CO₂²¹⁺ as an isosceles triangle with an apex of 40°: a two-sided bound from Temple's inequality, with the next level bounded by Sturmians

An electron moves around these fixed nuclei, with positions (x, y, z) in bohr:
  1: charge 6 at (−0.109, 0, 0)
  2: charge 8 at (0.023, 0.048, 0)
  3: charge 8 at (0.023, −0.048, 0)
E is the ground-state energy. In atomic units, without the constant repulsion between the nuclei, H = −∇²/2 + V, where V is the sum over the nuclei of −(charge)/(distance from the nucleus). Write Δ for ∇².
A variational calculation with many Gaussians gives E ≈ −145.31 (computed). It guides the search, but the proof does not rely on it. The task is to bound E from both sides, without a basis set. Proved bounds are rounded outwards at each step, and the window comes from the printed bounds.

Let E₁ be the next level among states that are even in y and z, as the lowest one is. On these states (H − E)(H − E₁) ≥ 0, as no level lies between. For a trial state with mean ⟨H⟩ < E₁ and variance σ² = ⟨H²⟩ − ⟨H⟩², that gives
  ⟨H⟩ − σ²/(E₁ − ⟨H⟩) ≤ E ≤ ⟨H⟩ (Temple's inequality).
E₁ may be replaced by a proved lower bound that is still above ⟨H⟩, but not by a variational estimate, which is too high. So first bound E₁ from below.

Let T = (k² − ∇²)/2. By the Birman–Schwinger principle, H has as many levels below −k²/2 as −kT⁻¹V has eigenvalues above k. For one nucleus of charge Z, that operator's eigenvalues are Z/n, and its eigenfunctions are the Sturmians of shell n, which are hydrogen-like orbitals that all have the exponent k. Keep the shells n ≤ N on each nucleus, and raise its other eigenvalues to Z/(N + 1). In the inner product ⟨f|T|g⟩, that gives
  −kT⁻¹V ≤ C + F,
where the number C is the sum of Z/(N + 1) over the nuclei, and F is the sum of Z(1/n − 1/(N + 1)) times the projection on each shell that is kept. F has finite rank, so its eigenvalues are those of a small matrix of the Sturmians' overlaps. These are polynomials times exponentials, such as (1 + kR) exp(−kR) for two 1s Sturmians a distance R apart. If C plus F's second largest eigenvalue on these states is at most k, then E₁ ≥ −k²/2. Each step tries one more shell on each group of nuclei, up to N = 3, and keeps the best if it gains enough. Here are the smallest such k, rounded up, as shells are added, where N is listed for the groups of nuclei {1} and {2, 3}:
  N | size of the matrix | C | k | F's two largest eigenvalues | −k²/2, rounded down
  1, 1 | 2 | 11.000 | 13 | 7.651, 1.931 | −84.50
  2, 1 | 4 | 10.000 | 12.8 | 8.545, 2.779 | −81.92
  1, 2 | 5 | 8.333 | 12 | 10.477, 3.619 | −72.00 (kept)
One more step, not shown, raises the bound by less than 5% of its distance from the computed E, so it is not kept. At k = 12, the condition was verified in interval arithmetic, which proves E₁ ≥ −72.

Terms that are alike share a coefficient, and are written as sums:
  Σ is over all the nuclei
  Σ_B is over nuclei 2 and 3
  Σ_K is over the pair (2, 3), 0.096 apart
  Σ_L is over the pairs (1, 2) and (1, 3), 0.14 apart
  Σ_T is over the triple (1, 2, 3)
Inside a sum, a, b and d are the electron's distances from the first, second and third nucleus. So |∇a| = 1 and Δa = 2/a, and c = ∇a·∇b is the cosine of the angle between the directions to the two nuclei. Also r² = x² + y² + z².

Now take ψ = P, with P a combination of Slater-like functions, so that Hψ = VP − ΔP/2. The variance is the mean square of Hψ/ψ − ⟨H⟩, the deviation of the local energy. The tables of regions show where that is large, but do not steer the search. Each round scans a fixed list of functions, with exponents and constants sized from the variational calculation, skipping any that are nearly combinations of those in use. Of the candidates that do not raise ⟨H⟩ too far, it keeps the one that gives the least σ². The others shown are sampled afterwards, favouring a low σ² or ⟨H⟩ but leaving out near-ties with the one kept. These rounds are only computed, and the last state is then treated rigorously.

Using the computed E, draw an exponent at random near 0.9√(−2E), and round it. Start with equal orbitals on all the nuclei, P = Σ(exp(−15a)).
Then ⟨H⟩ ≈ −141 and σ² ≈ 2900. Temple's correction is about 2900/69 ≈ 42.

Round 1. The variance comes from these regions:
  region | probability | share of σ² | mean deviation there
  within 0.03 of nucleus 1 | 2% | 54% | 220
  within 0.03 of nucleus 2 or 3 | 4% | 21% | 60
  in between | 90% | 25% | −7
  over 0.2 from every nucleus | 4% | under 0.5% | 7
Some of the candidates have these Laplacians:
  f = Σ_L(exp(−7.5a − 7.5b)/(a + b)), Δf = Σ_L((−15/(a(a + b)) − 15/(b(a + b)) + 112.5(1 + c)/(a + b) − 2/(a(a + b)²) − 2/(b(a + b)²) + 30(1 + c)/(a + b)² + 4(1 + c)/(a + b)³) exp(−7.5a − 7.5b)).
  f = Σ_L(exp(−3a − 12b)), Δf = Σ_L((−6/a − 24/b + 153 + 72c) exp(−3a − 12b)).
  f = exp(−20√(0.01 + r²)), Δf = (400r²/(0.01 + r²) + 20r²/((0.01 + r²)√(0.01 + r²)) − 60/√(0.01 + r²)) exp(−20√(0.01 + r²)).
  f = z² exp(−15√(0.03 + r²))/(0.03 + r²), Δf = (2/(0.03 + r²) − 105z²/((0.03 + r²)√(0.03 + r²)) − 14z²/(0.03 + r²)² + 225r²z²/(0.03 + r²)² + 75r²z²/((0.03 + r²)²√(0.03 + r²)) + 8r²z²/(0.03 + r²)³) exp(−15√(0.03 + r²)).
With the coefficients that minimize σ² for each of the 90 candidates, the results include:
  function | its coefficient | ⟨H⟩ | σ²
  Σ_L(exp(−7.5a − 7.5b)/(a + b)) | −0.021 | −141.33 | 2890
  Σ_L(exp(−3a − 12b)) | 8.3 | −144.87 | 300
  exp(−20√(0.01 + r²)) | 7.3 | −144.73 | 447
  z² exp(−15√(0.03 + r²))/(0.03 + r²) | 6.5 | −140.91 | 2720
Keep Σ_L(exp(−3a − 12b)). Rounded, P = Σ(exp(−15a)) + 8 Σ_L(exp(−3a − 12b)).
Then ⟨H⟩ ≈ −144.9 and σ² ≈ 300. Temple's correction is about 300/73 ≈ 4.1.

Round 2. The variance comes from these regions:
  region | probability | share of σ² | mean deviation there
  within 0.03 of nucleus 1 | 1% | 2% | −27
  within 0.03 of nucleus 2 or 3 | 5% | 56% | 32
  in between | 90% | 40% | −2
  over 0.2 from every nucleus | 4% | 2% | 12
Some of the candidates have these Laplacians:
  f = Σ_K((a − b)² exp(−7.5a − 7.5b)), Δf = Σ_K((4(a − b)/a − 15(a − b)²/a − 4(a − b)/b − 15(a − b)²/b + 4(1 − c) + 112.5(1 + c)(a − b)²) exp(−7.5a − 7.5b)).
  f = Σ_B(a² exp(−20a)), Δf = Σ_B((6 − 120a + 400a²) exp(−20a)).
  f = Σ_K(b² exp(−15a) + a² exp(−15b)), Δf = Σ_K((6 − 30b²/a + 225b² − 60bc) exp(−15a) + (6 − 30a²/b + 225a² − 60ac) exp(−15b)).
With the coefficients that minimize σ² for each of the 89 candidates, the results include:
  function | its coefficient | ⟨H⟩ | σ²
  Σ_K((a − b)² exp(−7.5a − 7.5b)) | −100 | −145.11 | 37.6
  Σ_B(a² exp(−20a)) | 55 | −144.62 | 272
  Σ_K(b² exp(−15a) + a² exp(−15b)) | −30 | −145.03 | 224
  exp(−20√(0.01 + r²)) | 7.8 | −145.19 | 57.0
Keep Σ_K((a − b)² exp(−7.5a − 7.5b)). Rounded, P = Σ(exp(−15a)) + 5 Σ_L(exp(−3a − 12b)) − 100 Σ_K((a − b)² exp(−7.5a − 7.5b)).
Then ⟨H⟩ ≈ −145.11 and σ² ≈ 38. Temple's correction is about 38/73 ≈ 0.52.

Round 3. The variance comes from these regions:
  region | probability | share of σ² | mean deviation there
  within 0.03 of nucleus 1 | 1% | 10% | 8
  within 0.03 of nucleus 2 or 3 | 4% | 14% | −6
  in between | 91% | 60% | within ±0.5
  over 0.2 from every nucleus | 4% | 16% | 12
Some of the candidates have these Laplacians:
  f = Σ_B(exp(−20a)), Δf = Σ_B((400 − 40/a) exp(−20a)).
  f = Σ_L(exp(−15a)/(0.3 + b)), Δf = Σ_L((−30/(a(0.3 + b)) + 225/(0.3 + b) − 2/(b(0.3 + b)²) + 30c/(0.3 + b)² + 2/(0.3 + b)³) exp(−15a)).
  f = Σ_K((a + b) exp(−7.5a − 7.5b)), Δf = Σ_K((2/a − 15(a + b)/a + 2/b − 15(a + b)/b − 30(1 + c) + 112.5(1 + c)(a + b)) exp(−7.5a − 7.5b)).
  f = Σ_L((b² − a²) exp(−20b)), Δf = Σ_L((40a²/b − 120b − 400a² + 80ac + 400b²) exp(−20b)).
  f = Σ_K(ab exp(−7.5a − 7.5b)), Δf = Σ_K((2a/b + 2b/a − 15a(2 + c) − 15b(2 + c) + 2c + 112.5ab(1 + c)) exp(−7.5a − 7.5b)).
With the coefficients that minimize σ² for each of the 88 candidates, the results include:
  function | its coefficient | ⟨H⟩ | σ²
  Σ_B(exp(−20a)) | 0.35 | −145.19 | 29.3
  Σ_K(b² exp(−15a) + a² exp(−15b)) | −11 | −145.26 | 21.4
  Σ_L(exp(−15a)/(0.3 + b)) | −0.062 | −145.12 | 33.4
  Σ_K((a + b) exp(−7.5a − 7.5b)) | −2.1 | −145.20 | 30.1
  Σ_L((b² − a²) exp(−20b)) | −15 | −145.15 | 20.9
  Σ_K(ab exp(−7.5a − 7.5b)) | −26 | −145.26 | 21.7
Keep Σ_L((b² − a²) exp(−20b)). Rounded, P = Σ(exp(−15a)) + 6 Σ_L(exp(−3a − 12b)) − 140 Σ_K((a − b)² exp(−7.5a − 7.5b)) − 15 Σ_L((b² − a²) exp(−20b)).
Then ⟨H⟩ ≈ −145.15 and σ² ≈ 21. Temple's correction is about 21/73 ≈ 0.29.

Round 4. The variance comes from these regions:
  region | probability | share of σ² | mean deviation there
  within 0.03 of nucleus 1 | 1% | 4% | −4
  within 0.03 of nucleus 2 or 3 | 5% | 3% | −2.1
  in between | 90% | 66% | −0.4
  over 0.2 from every nucleus | 4% | 27% | 11
Some of the candidates have these Laplacians:
  f = r² exp(−15√(0.01 + r²)), Δf = (6 + 225r⁴/(0.01 + r²) + 15r⁴/((0.01 + r²)√(0.01 + r²)) − 105r²/√(0.01 + r²)) exp(−15√(0.01 + r²)).
  f = x exp(−20√(0.03 + r²)), Δf = (400r²x/(0.03 + r²) + 20r²x/((0.03 + r²)√(0.03 + r²)) − 100x/√(0.03 + r²)) exp(−20√(0.03 + r²)).
With the coefficients that minimize σ² for each of the 87 candidates, the results include:
  function | its coefficient | ⟨H⟩ | σ²
  Σ_K(ab exp(−7.5a − 7.5b)) | −27 | −145.287 | 7.34
  Σ_T(abd exp(−5a − 5b − 5d)) | −100 | −145.268 | 8.74
  r² exp(−15√(0.01 + r²)) | −36 | −145.286 | 6.35
  x exp(−20√(0.03 + r²)) | −36 | −145.170 | 18.5
  Σ_L(exp(−15a)/(0.3 + b)) | 0.15 | −145.168 | 19.2
  Σ_B(exp(−20a)) | 0.18 | −145.181 | 19.4
  Σ_K(b² exp(−15a) + a² exp(−15b)) | −11 | −145.287 | 7.30
Keep r² exp(−15√(0.01 + r²)). Rounded, P = Σ(exp(−15a)) + 6 Σ_L(exp(−3a − 12b)) − 145 Σ_K((a − b)² exp(−7.5a − 7.5b)) − 15 Σ_L((b² − a²) exp(−20b)) − 36r² exp(−15√(0.01 + r²)).
Then ⟨H⟩ ≈ −145.287 and σ² ≈ 6.4. Temple's correction is about 6.4/73 ≈ 0.088.

Round 5. The variance comes from these regions:
  region | probability | share of σ² | mean deviation there
  within 0.03 of nucleus 1 | 1% | 17% | within ±0.5
  within 0.03 of nucleus 2 or 3 | 5% | 4% | −0.1
  in between | 91% | 76% | within ±0.05
  over 0.2 from every nucleus | 3% | 3% | −0.4
Some of the candidates have these Laplacians:
  f = Σ_L((a² − b²) exp(−40a)), Δf = Σ_L((−240a + 80b²/a + 1600a² − 1600b² + 160bc) exp(−40a)).
  f = Σ_K((a² − b²) exp(−20a) + (b² − a²) exp(−20b)), Δf = Σ_K((−120a + 40b²/a + 400a² − 400b² + 80bc) exp(−20a) + (40a²/b − 120b − 400a² + 80ac + 400b²) exp(−20b)).
  f = Σ_B(a exp(−40a)), Δf = Σ_B((2/a − 160 + 1600a) exp(−40a)).
  f = Σ_L((a − b) exp(−15a)), Δf = Σ_L((2/a − 2/b − 60 + 30b/a + 225a − 225b + 30c) exp(−15a)).
  f = r² exp(−15√(0.03 + r²)), Δf = (6 + 225r⁴/(0.03 + r²) + 15r⁴/((0.03 + r²)√(0.03 + r²)) − 105r²/√(0.03 + r²)) exp(−15√(0.03 + r²)).
With the coefficients that minimize σ² for each of the 86 candidates, the results include:
  function | its coefficient | ⟨H⟩ | σ²
  Σ_L((a² − b²) exp(−40a)) | 2.1 | −145.297 | 3.82
  Σ_K(b² exp(−15a) + a² exp(−15b)) | −3.5 | −145.290 | 6.11
  Σ_K((a² − b²) exp(−20a) + (b² − a²) exp(−20b)) | 4.5 | −145.288 | 6.16
  Σ_B(a exp(−40a)) | no gain (meaning under about 1%)
  Σ_L((a − b) exp(−15a)) | 0.95 | −145.299 | 3.71
  r² exp(−15√(0.03 + r²)) | no gain
Keep Σ_L((a − b) exp(−15a)). Rounded, P = Σ(exp(−15a)) + 3 Σ_L(exp(−3a − 12b)) − 88 Σ_K((a − b)² exp(−7.5a − 7.5b)) − 6 Σ_L((b² − a²) exp(−20b)) − 21r² exp(−15√(0.01 + r²)) + 0.95 Σ_L((a − b) exp(−15a)).
Then ⟨H⟩ ≈ −145.299 and σ² ≈ 3.7. Temple's correction is about 3.7/73 ≈ 0.051.
One more round finds a smaller σ², but it is below the search's preset floor on σ², so that state is not kept, and the search stops.

For the last state kept, integration with interval arithmetic on boxes, with separate bounds at the nuclei and far away, gives −145.3029 ≤ ⟨H⟩ ≤ −145.2944 and σ² ≤ 3.77. Temple's correction is at most 3.77/73.2 ≤ 0.0516, which proves −145.3545 ≤ E ≤ −145.2944, a window of 0.060.